A renormalized lower bound for the spin-½ Heisenberg chain with a field along z

Each site n ∈ ℤ has a spin Sₙ of length ½ (ħ = 1), and

H = Σₙ [Sₙ·Sₙ₊₁ − 1.5 Sᶻₙ].

Bound the ground-state energy per site, e, by consistent marginals that a matrix-product tensor compresses.

Bounds are rounded outwards (lower ones down, upper ones up). Gaps come from the printed numbers.

Turning every second spin by π about z makes the summand −SˣₙSˣₙ₊₁ − SʸₙSʸₙ₊₁ + SᶻₙSᶻₙ₊₁ − 1.5 Sᶻₙ, and all below is in that frame. Take the matrix-product state with A(↑) = [[10, 3], [−3, 6]] and A(↓) = [[−5, 4], [−4, 3]]. On the entries 11, 12, 22 of a symmetric M, its transfer map M → ΣAMAᵀ is [[125, 20, 25], [−10, 20, 30], [25, −60, 45]], with leading eigenvalue 132.14. Contracting with the left and right fixed points [[0.773, 0.008], [0.008, 0.227]] and [[0.773, −0.008], [−0.008, 0.227]] (shown rounded) gives ⟨SˣₙSˣₙ₊₁⟩ = 0.1256, ⟨SʸₙSʸₙ₊₁⟩ = 0.0950, ⟨SᶻₙSᶻₙ₊₁⟩ = 0.0046 and ⟨Sᶻₙ⟩ = 0.2479, so e ≤ −0.5878. Bond dimension χ = 48 gives e ≤ −0.59356. The best product state found has −0.53125, which puts the correlation energy at about 0.06231. Gaps to −0.59356, in brackets below, are fractions of that.

Minimizing the energy over density matrices of a window whose left and right marginals agree gives e ≥ −0.75001 on 2 sites (251%), −0.667 on 3 (118%), −0.62501 on 4 (50%), −0.608 on 5 (23%), −0.605 on 6 (18%), −0.605 on 7 (18%) and −0.6005 on 8 (11%), the last in 9 s.

Beyond six sites, keep only ω = (1⊗W⊗1)ρ(1⊗W⊗1)ᵀ, of side 4χ², where W sends the inner spins to the product of their matrices: ↑↑ → [[91, 48], [−48, 27]], ↑↓ → [[−62, 49], [−9, 6]], ↓↑ → [[−62, 9], [−49, 6]], ↓↓ → [[9, −8], [8, −7]], and so on. If R and L multiply in one more spin's matrix on the right and on the left, the next length's ω′ ⪰ 0 has tr_right ω′ = (1⊗R)ω(1⊗R)ᵀ and tr_left ω′ = (L⊗1)ω(L⊗1)ᵀ. The state is also averaged over the rotation by π about z, which the six-site ρ must respect. The true state meets all these conditions whatever the tensor, so each entry below is a lower bound on e. A column ends when it stalls, closes the gap or reaches a preset length.

sites | side of ρ | the tensor above | a χ = 3 tensor with energy −0.5915 | a χ = 4 tensor with energy −0.59288
8 | 256 | −0.6008 (12%), 0.1 s | −0.6005 (11%), 0.3 s | −0.6005 (11%), 3 s
12 | 4096 | −0.5981 (7.3%), 0.2 s | −0.5967 (5.0%), 0.9 s | −0.5966 (4.9%), 9 s
16 | 65536 | −0.5977 (6.6%), 0.2 s | −0.5956 (3.3%), 1 s | −0.5953 (2.8%), 18 s
24 | 2²⁴ | −0.5976 (6.5%), 0.3 s | −0.5950 (2.3%), 4 s | −0.59446 (1.4%), 37 s
32 | 2³² | not run | −0.59481 (2.0%), 4 s | not run

Compression leaves a gap of 0.00090 at best in this table, 7.7 times smaller than the 0.00694 of eight full sites. A random χ = 2 tensor gives −0.6004 (11%) on 12 sites. Altogether −0.59446 ≤ e ≤ −0.59356. The lower bound comes from the table's entry for 24 sites and χ = 4, and the upper from the state with χ = 48, by separate certificates that are not printed.

uncertified mean, in the turned frame | optimum on 24 sites, χ = 4 | a trial state of large χ
SˣₙSˣₙ₊₁ | 0.1188 | 0.1180
SʸₙSʸₙ₊₁ | 0.1187 | 0.1179
SᶻₙSᶻₙ₊₁ | −0.0164 | −0.0149
Sᶻₙ | 0.2270 | 0.2285